A particle in a polyomino of 15 squares

· · A B · ·
· · C D E F
G H I J K ·
L M · · · ·
· N O · · ·

A to O are unit squares. Bound the lowest eigenvalue λ of the continuum −∇² in the lettered region, with ψ = 0 on its walls. Is the five-point finite-difference eigenvalue a bound here?

Bounds are rounded outwards (lower ones down, upper ones up). Gaps and percentages come from the printed bounds.

Enlarging the region lowers λ, so the enclosing 6×5 box gives λ ≥ π²(1/36 + 1/25) ≥ 0.6689. Rounding it into a disc of the same area 15 also lowers it (Faber–Krahn), so λ ≥ 2.4048²π/15 ≥ 1.211. Along a wall-to-wall chord of length ℓ, the kinetic energy is at least π²/ℓ² per unit probability. Summed over the axis-parallel chords through a point, 1/ℓ² is 1/25 + 1/9 = 34/225 in H, I and J; 1/16 + 1/9 = 25/144 in C and D; 1/25 + 1/4 = 29/100 in G and K; 1/16 + 1/4 = 5/16 in E; 1/9 + 1/4 = 13/36 in A, B, M and N; 1/4 + 1/4 = 1/2 in L; and no less in F and O. So λ ≥ 34π²/225 ≥ 1.491.

The inscribed 2×3 rectangle ABCDIJ gives λ ≤ 13π²/36 ≤ 3.565. A better trial state mixes the normalized ground states of four rectangles, each extended by zero: u₁ on ABCDIJ (2×3, level 3.565), u₂ on CDEIJK (3×2, level 3.565), u₃ on GHIJK (5×1, level 10.27) and u₄ on CDEF (4×1, level 10.49). Where they overlap, (∫uᵢuⱼ, ∫∇uᵢ·∇uⱼ) is (0.656, 1.44) for u₁u₂; (0.264, 0.394) for u₁u₃; (0.429, 0.737) for u₁u₄; (0.439, 1.26) for u₂u₃; (0.534, 1.65) for u₂u₄. These are rounded to the safe side, and ψ = 10u₁ + 9u₂ + u₃ + u₄ has ∫ψ² ≥ 332.454 and ∫|∇ψ|² ≤ 1000.225, so λ ≤ 3.009.

Hersch's method gives each shared edge its own number p, and adds p∫ψ² over that edge to the energy on one side and −p∫ψ² on the other, which changes nothing in total. Each square then separates into intervals with these Robin coefficients at their ends (∞ at walls), and λ is at least the lowest square's level. The table gives each interval's two coefficients and its ground state, with rounded constants and coordinates measured within the square, and adds up the exact levels, each rounded down.

square | x ends: ground state | y ends: ground state | level ≥
A | (∞, −0.4): sin(1.26x) | (−0.7, ∞): sin(0.921(1−y)) | 1.598 + 0.847 = 2.445
B | (0.4, ∞): sin(1.79(1−x)) | (−1.2, ∞): sinh(0.790(1−y)) | 3.206 − 0.625 = 2.581
C | (∞, −0.3): sin(1.35x) | (0.1, 0.7): cos(0.825y − 0.12) | 1.829 + 0.679 = 2.508
D | (0.3, 1.1): cos(1.07x − 0.27) | (0.4, 1.2): cos(1.14y − 0.34) | 1.148 + 1.310 = 2.458
E | (−1.1, 2.7): sinh(0.955(1−x) + 0.37) | (0.5, ∞): sin(1.84(1−y)) | −0.912 + 3.373 = 2.461
F | (−2.7, ∞): sinh(2.67(1−x)) | (∞, ∞): sin(πy) | −7.153 + 9.869 = 2.716
G | (∞, −0.7): sin(0.921x) | (−0.4, ∞): sin(1.26(1−y)) | 0.847 + 1.598 = 2.445
H | (0.7, −1.4): cosh(1.45x + 0.52) | (1.4, ∞): sin(2.15(1−y)) | −2.116 + 4.615 = 2.499
I | (1.4, −0.4): sin(0.573x + 0.39) | (∞, −0.1): sin(1.50y) | 0.328 + 2.263 = 2.591
J | (0.4, 0.6): cos(0.956x − 0.40) | (∞, −0.4): sin(1.26y) | 0.914 + 1.598 = 2.512
K | (−0.6, ∞): sin(1.05(1−x)) | (∞, −0.5): sin(1.17y) | 1.108 + 1.358 = 2.466
L | (∞, −1.2): sinh(0.790x) | (∞, 0.4): sin(1.79y) | −0.625 + 3.206 = 2.581
M | (1.2, ∞): sin(2.09(1−x)) | (1.9, −1.4): sinh(1.37y + 0.91) | 4.375 − 1.881 = 2.494
N | (∞, 2.7): sin(2.41x) | (∞, −1.9): sinh(1.80y) | 5.819 − 3.236 = 2.583
O | (−2.7, ∞): sinh(2.67(1−x)) | (∞, ∞): sin(πy) | −7.153 + 9.869 = 2.716

Hence λ ≥ 2.445, set by A and G. Subdividing tightens this. Each row below uses the optimal p on its grid for the lower bound, and Rayleigh–Ritz with piecewise biquadratic functions for the upper one. Graded parts grow as 1:3:5:… from both ends.

parts per side | numbers p | functions | lower | upper | gap/upper | time
1 | 18 | 37 | 2.495 | 2.691 | 7.3% | 9 ms
2 equal | 96 | 193 | 2.570 | 2.667 | 3.6% | 20 ms
4 equal | 432 | 865 | 2.613 | 2.659 | 1.7% | 60 ms
8 equal | 1824 | 3649 | 2.635 | 2.656 | 0.79% | 0.2 s
8 graded | 1824 | 3649 | 2.643 | 2.654 | 0.41% | 0.2 s
16 graded | 7488 | 14977 | 2.6503 | 2.6533 | 0.11% | 1.1 s

The certificate's 2.445 closes 82% of the gap between the chords' 1.491 and the upper bound 2.6533.

On a box, the five-point Laplacian always underestimates λ. On this region it gives, in floating point:

spacing | inner points | eigenvalue | verdict
1/2 | 37 | 2.6933 | too high
1/3 | 100 | 2.6914 | too high
1/4 | 193 | 2.6847 | too high
1/6 | 469 | 2.6750 | too high
1/8 | 865 | 2.6693 | too high
1/12 | 2017 | 2.6634 | too high
1/16 | 3649 | 2.6604 | too high
1/24 | 8353 | 2.6576 | too high

So it is not a lower bound here.